A wire network of seven cells at flux 1/3 per square

· · 1 1 2 ·
3 3 3 2 2 ·
4 3 5 6 7 7

Equal digits mark the unit squares of one cell, and thin wires follow the cells' outlines. With f = 1/3 flux quanta per square, bound the lowest eigenvalue λ of (−i d/ds − a)², where a is the vector potential along a wire and junctions are Kirchhoff. In a superconductor, λ sets the Little–Parks shift of Tc.

Bounds are rounded outwards (lower ones down, upper ones up). Percentages come from the printed bounds.

From the picture's lower left corner, the junctions are at A(4, 3), B(2, 2), C(3, 2), D(0, 1), E(3, 1), F(4, 1), G(5, 1), H(1, 0), I(2, 0), J(3, 0), K(4, 0). A ring of length P whose flux is δ from an integer costs at least (2πδ/P)². Share out each wire's kinetic energy among rings:

cells enclosed | wires | P | flux | level | share | share×level ≥
1 | AB AC BC | 6 | 2/3 | π²/81 | 1/4 | 0.0304
4 | DH DH′ | 4 | 1/3 | π²/36 | 1/4 | 0.0685
7 | FG FK GK | 6 | 2/3 | π²/81 | 1/4 | 0.0304
2, 3 | AC AG BC BD DH EF EI FG HI | 16 | 7/3 | π²/576 | 1/4 | 0.0042
2, 6 | AC AG CE EJ FG FK JK | 10 | 4/3 | π²/225 | 1/2 | 0.0219
3, 5 | BC BD CE DH EJ HI IJ | 10 | 5/3 | π²/225 | 1/2 | 0.0219
5, 6 | EF EI FK IJ JK | 6 | 2/3 | π²/81 | 1/4 | 0.0304
1, 2, 3, 4, 5, 6, 7 | AB AG BD DH′ GK HI IJ JK | 18 | 14/3 | π²/729 | 1/4 | 0.0033

No wire's shares may exceed 1 in all, and each wire collects share×level from every ring through it. The phase θ is for later.

wire | cells beside it | ℓ | θ = 2πf∫x dy | share used | cost per probability
AB | 1 | 3 | −4π/3 | 1/2 | 0.0304 + 0.0033 = 0.0337
AC | 1, 2 | 2 | −8π/3 | 1 | 0.0304 + 0.0042 + 0.0219 = 0.0565
AG | 2 | 3 | −20π/3 | 1 | 0.0042 + 0.0219 + 0.0033 = 0.0294
BC | 1, 3 | 1 | 0 | 1 | 0.0304 + 0.0042 + 0.0219 = 0.0565
BD | 3 | 3 | 0 | 1 | 0.0042 + 0.0219 + 0.0033 = 0.0294
CE | 2, 3 | 1 | −2π | 1 | 0.0219 + 0.0219 = 0.0438
DH | 3, 4 | 2 | −2π/3 | 1 | 0.0685 + 0.0042 + 0.0219 = 0.0946
DH′ | 4 | 2 | 0 | 1/2 | 0.0685 + 0.0033 = 0.0718
EF | 2, 6 | 1 | 0 | 1/2 | 0.0042 + 0.0304 = 0.0346
EI | 3, 5 | 2 | −4π/3 | 1/2 | 0.0042 + 0.0304 = 0.0346
EJ | 5, 6 | 1 | −2π | 1 | 0.0219 + 0.0219 = 0.0438
FG | 2, 7 | 1 | 0 | 1 | 0.0304 + 0.0042 + 0.0219 = 0.0565
FK | 6, 7 | 1 | −8π/3 | 1 | 0.0304 + 0.0219 + 0.0304 = 0.0827
GK | 7 | 4 | −4π | 1/2 | 0.0304 + 0.0033 = 0.0337
HI | 3 | 1 | 0 | 1 | 0.0042 + 0.0219 + 0.0033 = 0.0294
IJ | 5 | 1 | 0 | 1 | 0.0219 + 0.0304 + 0.0033 = 0.0556
JK | 6 | 1 | 0 | 1 | 0.0219 + 0.0304 + 0.0033 = 0.0556

The cheapest wire bounds the whole, so λ ≥ 0.0294, set by AG, BD and HI. From above, London's trial state has constant modulus. If its phase winds (1, 1, 2, 0, 0, 0, 1) times around the cells, its loop currents 2πj obey Kirchhoff's equations, with lengths as resistances and winding − flux as the source:

6j₁ − 2j₂ − j₃ = 1 − 2/3
−2j₁ + 8j₂ − j₃ − j₆ − j₇ = 1 − 1
−j₁ − j₂ + 10j₃ − 2j₄ − 2j₅ = 2 − 4/3
−2j₃ + 4j₄ = −1/3
−2j₃ + 4j₅ − j₆ = −1/3
−j₂ − j₅ + 4j₆ − j₇ = −1/3
−j₂ − j₆ + 6j₇ = 1 − 2/3

Thus j ≈ (0.0693, 0.0176, 0.0470, −0.0598, −0.0820, −0.0885, 0.0437), and Σj×(right side) ≈ 0.1458. Times 4π², over the total length 30, this gives λ ≤ 0.1919. The windings (1, 1, 1, 0, 1, 0, 1) give the next-lowest value, 0.2411.

Solving on each wire gives an exact count. The levels below k² number Σ⌊kℓ/π⌋ plus the negative pivots of the Hermitian matrix with diagonal Σ cot kℓ and off-diagonals −Σexp(iθ)/sin kℓ.

Here every kℓ is below π, so only the pivots count.

k | pivots, A to K | count
0.3608 | 2.20, 3.13, 3.34, 2.14, 6.41, 6.70, 0.826, 3.62, 3.96, 4.14, 0.0056 | 0
0.3609 | 2.20, 3.13, 3.34, 2.14, 6.40, 6.70, 0.824, 3.62, 3.96, 4.14, −0.010 | 1

The count gives 0.130176 ≤ λ ≤ 0.130249. The rings reach 23% of that upper bound, and London's exceeds it by 47%.

The three methods at this and other fields:

flux f | rings' bound, best shares | λ | London's bound | windings
1/12 | 0.0332 | 0.0755 to 0.0756 | 0.0872 | (0, 0, 1, 0, 0, 0, 0)
1/6 | 0.0415 | 0.0924 to 0.0925 | 0.108 | (0, 1, 1, 0, 0, 0, 0)
1/4 | 0.0558 | 0.161 to 0.162 | 0.193 | (0, 1, 1, 0, 0, 0, 1)
1/3 | 0.0297 | 0.130176 to 0.130249 | 0.192 | (1, 1, 2, 0, 0, 0, 1)
5/12 | 0.0436 | 0.0962 to 0.0963 | 0.221 | (1, 1, 2, 0, 0, 1, 1)
1/2 | 0.0531 | 0.0987 to 0.0988 | 0.244 | (1, 2, 2, 0, 1, 0, 1)